An entropy bound for a polygonal well

(a) A particle in the plane has H = −∇² + N (ħ²/2m = 1), where N = max[−3x − y, 2x − 3y, 2x + y, 3y − 3x]. Enclose its lowest energy E₀.
(b) As in (a), with N = max[3y − 3x, −3x − y, 2x − 3y, 4x + y].
(c) As in (a), with N = max[3y − 3x, −3x − y, 2x − 3y, 6x + y].

Bounds are rounded outwards (lower ones down, upper ones up). Percentage gaps come from the rounded numbers as printed.

(a) Cut the polygon N ≤ 1 into triangles from the origin. The polygon's sides are
  −3x − y = 1 from (−1/3, 0) to (−2/11, −5/11): area 5/66, |∇N|² = 10
  2x − 3y = 1 from (−2/11, −5/11) to (1/2, 0): area 5/44, |∇N|² = 13
  2x + y = 1 from (1/2, 0) to (2/9, 5/9): area 5/36, |∇N|² = 5
  3y − 3x = 1 from (2/9, 5/9) to (−1/3, 0): area 5/54, |∇N|² = 18
So its area is A = 5/66 + 5/44 + 5/36 + 5/54 = 125/297, and |∇N|² has the mean μ = (25/33 + 65/44 + 25/36 + 5/3)/(125/297) = 273/25.

The logarithmic Sobolev inequality and Gibbs's principle give βE₀ ≥ 2 + ln(πβ/Z) for every β > 0, where Z = ∫exp(−βN) = 2A/β². The best β makes the right side 3. The logarithmic Sobolev bound is E₀ ≥ 3(π/(2eA))^(1/3) = 3(297π/(250e))^(1/3) > 3.33.

The state exp(−aN²/2) has the energy μa + √(π/(4a)). The best width of the trial state gives E₀ ≤ 3(πμ/16)^(1/3) = 3(273π/400)^(1/3) < 3.87.

So 3.33 ≤ E₀ ≤ 3.87, a gap of 14% of the upper bound. A grid gives about 3.49 (uncertified).

(b) The polygon's sides are
  3y − 3x = 1 from (2/15, 7/15) to (−1/3, 0): area 7/90, |∇N|² = 18
  −3x − y = 1 from (−1/3, 0) to (−2/11, −5/11): area 5/66, |∇N|² = 10
  2x − 3y = 1 from (−2/11, −5/11) to (2/7, −1/7): area 6/77, |∇N|² = 13
  4x + y = 1 from (2/7, −1/7) to (2/15, 7/15): area 8/105, |∇N|² = 17
So its area is A = 7/90 + 5/66 + 6/77 + 8/105 = 1066/3465, and |∇N|² has the mean μ = (7/5 + 25/33 + 78/77 + 136/105)/(1066/3465) = 7737/533.

The logarithmic Sobolev bound is E₀ ≥ 3(π/(2eA))^(1/3) = 3(3465π/(2132e))^(1/3) > 3.70.

The best width of the trial state gives E₀ ≤ 3(πμ/16)^(1/3) = 3(7737π/8528)^(1/3) < 4.26.

So 3.70 ≤ E₀ ≤ 4.26, a gap of 13% of the upper bound. A grid gives about 3.85 (uncertified).

(c) The polygon's sides are
  3y − 3x = 1 from (2/21, 3/7) to (−1/3, 0): area 1/14, |∇N|² = 18
  −3x − y = 1 from (−1/3, 0) to (−2/11, −5/11): area 5/66, |∇N|² = 10
  2x − 3y = 1 from (−2/11, −5/11) to (1/5, −1/5): area 7/110, |∇N|² = 13
  6x + y = 1 from (1/5, −1/5) to (2/21, 3/7): area 11/210, |∇N|² = 37
So its area is A = 1/14 + 5/66 + 7/110 + 11/210 = 304/1155, and |∇N|² has the mean μ = (9/7 + 25/33 + 91/110 + 407/210)/(304/1155) = 2777/152.

The logarithmic Sobolev bound is E₀ ≥ 3(π/(2eA))^(1/3) = 3(1155π/(608e))^(1/3) > 3.89.

The best width of the trial state gives E₀ ≤ 3(πμ/16)^(1/3) = 3(2777π/2432)^(1/3) < 4.60.

So 3.89 ≤ E₀ ≤ 4.60, a gap of 15% of the upper bound. A grid gives about 4.09 (uncertified).